²¹Ne in the d5/2–s1/2–d3/2 shell model with a Gaussian force, spin 1/2

²¹Ne is modelled as two protons and three neutrons outside an inert ¹⁶O core, in the finite basis of the orbits 0d5/2, 1s1/2 and 0d3/2 at ε = 0, 0.9 and 5.1 MeV. They interact only through the force v exp(−r₁₂²/b²), for oscillator orbitals of length b, with v = −30, −30, 6 and 6 MeV in triplet-even, singlet-even, triplet-odd and singlet-odd states. Bound E, the lowest of the 199 levels with spin I = 1/2.

Bounds are rounded outwards (lower ones down, upper ones up). Gaps come from the printed numbers.

Diagonal elements of the interaction V, in MeV:
d5/2–d5/2, J = 0…5: −2.31, −1.21, −0.68, −1.12, −0.30, −2.35
d5/2–s1/2, J = 2, 3: −0.76, −2.32 (T = 0) and −1.28, 0.28 (T = 1)
d5/2–d3/2, J = 1…4: −3.13, −1.85, −0.94, −2.35 (T = 0) and 0.43, −0.17, 0.21, −1.84 (T = 1)
s1/2–s1/2, J = 0, 1: −2.44, −2.44
s1/2–d3/2, J = 1, 2: −2.32, −1.28 (T = 0) and 0.28, −0.76 (T = 1)
d3/2–d3/2, J = 0…3: −1.40, −1.21, −0.35, −1.93
Between J = 0 pairs in d5/2, s1/2, d3/2, V ≈ [−2.31, −0.80, −2.23; −0.80, −2.44, −0.66; −2.23, −0.66, −1.40].

Average over all determinants of protons (d5/2)², neutrons (d5/2)³. Pair counts times means of the unrounded V, isospin 0 then 1, are 3.5·(−1.779) + 6.5·(−0.561) for d5/2–d5/2. With Σε = 0, this centroid, taken without regard to spin, is −9.87.

H is the sum over 10 pairs of V + (ε₁ + ε₂)/4, whose lowest eigenvalues, with their (J, T), are at least −3.933 (0, 1), −3.809 (1, 0), −2.887 (3, 0) and −2.504 (2, 1). So E ≥ 10·(−3.933) ≥ −39.33. By Sasaki's bound one pair state holds at most (5 − 1)/2 = 2 pairs, so filling the multiplets gives E ≥ 6·(−3.933) + 4·(−3.809) ≥ −38.84.

Minimizing ⟨H⟩ over two-body density matrices that obey necessary conditions gives a lower bound. Coupled to good angular momentum, the matrix has 63 entries, with ⟨I²⟩ = 3/4 and ⟨T²⟩ ≥ 3/4. D, Q and G require ⟨O†O⟩ ≥ 0 for O = aa, a†a† and a†a, and T1 and T2 require ⟨O†O + OO†⟩ ≥ 0 for a†a†a† and a†a†a, in blocks labelled by the rank and isospin of O. Where a row's optimum clearly violates a block not yet imposed, one is named.
conditions | blocks, largest size | E ≥ | gap | violated eigenvalue | time
D | 10, 5 | −33.95 | 194% | G(1, 0): −0.65 | 30 ms
DQ | 20, 5 | −33.95 | 194% | G(1, 0): −0.65 | 50 ms
DG | 22, 8 | −23.27 | 63% | T2(3/2, 1/2): −0.090 | 70 ms
DQG | 32, 8 | −23.27 | 63% | T2(3/2, 1/2): −0.090 | 60 ms
+T1 | 45, 22 | −23.27 | 63% | T2(3/2, 1/2): −0.090 | 0.2 s
+T2 | 60, 66 | −21.75 | 45% | – | 0.8 s
From above, diagonalization (1,935 states, 0.2 s) gives −18.07. So −21.75 ≤ E ≤ −18.07 MeV, with the lower bound from the +T2 row, whose own certificate isn't printed. Gaps to that upper bound are shares of 8.20 MeV, the trial state's gain below the centroid.

In the trial state, the DQG certificate's squares make up its gap of 5.20 MeV (G 65%, D 35%). Of its 12 G blocks, these matter most. Listed, from unrounded values, are the lowest eigenvalue at the DQ optimum, the MeV lost if the block is dropped, its squares' value in the trial state, and the main transitions in its leading square.
block | eigenvalue | loss | value | transitions
(1, 0) | −0.65 | 2.4 | 0.53 | 57% d3/2→d5/2, 19% d3/2→d3/2, 12% s1/2→s1/2
(1, 1) | −0.24 | 0.46 | 1.59 | 49% d3/2→d5/2, 18% s1/2→s1/2, 17% d5/2→d5/2
(2, 0) | −0.50 | 0.39 | 0.61 | 54% d3/2→s1/2, 17% d3/2→d5/2, 10% s1/2→d3/2
(3, 0) | −0.39 | 0.34 | 0.64 | 46% d3/2→d5/2, 20% d5/2→s1/2, 16% s1/2→d5/2

The orbits' occupations (uncertified), and the number of pairs in the fullest J = 0 isotriplet:
optimum | d5/2 | s1/2 | d3/2 | pairs
DQ | 3.28 | 1.14 | 0.58 | 6.00
DQG | 3.14 | 1.35 | 0.50 | 2.02
+T1 | 3.14 | 1.35 | 0.50 | 2.02
+T2 | 3.22 | 1.32 | 0.45 | 1.51
diagonalization | 2.88 | 1.72 | 0.39 | 1.24

With ⟨H⟩ ≤ −18.07 added, the last rung proves that the lowest state has, on average, 1.08 to 4.87 nucleons in d5/2, 0.00 to 3.59 in s1/2 and 0.00 to 1.65 in d3/2. So d5/2 holds at least 0.13 fewer than the 5 of simple filling.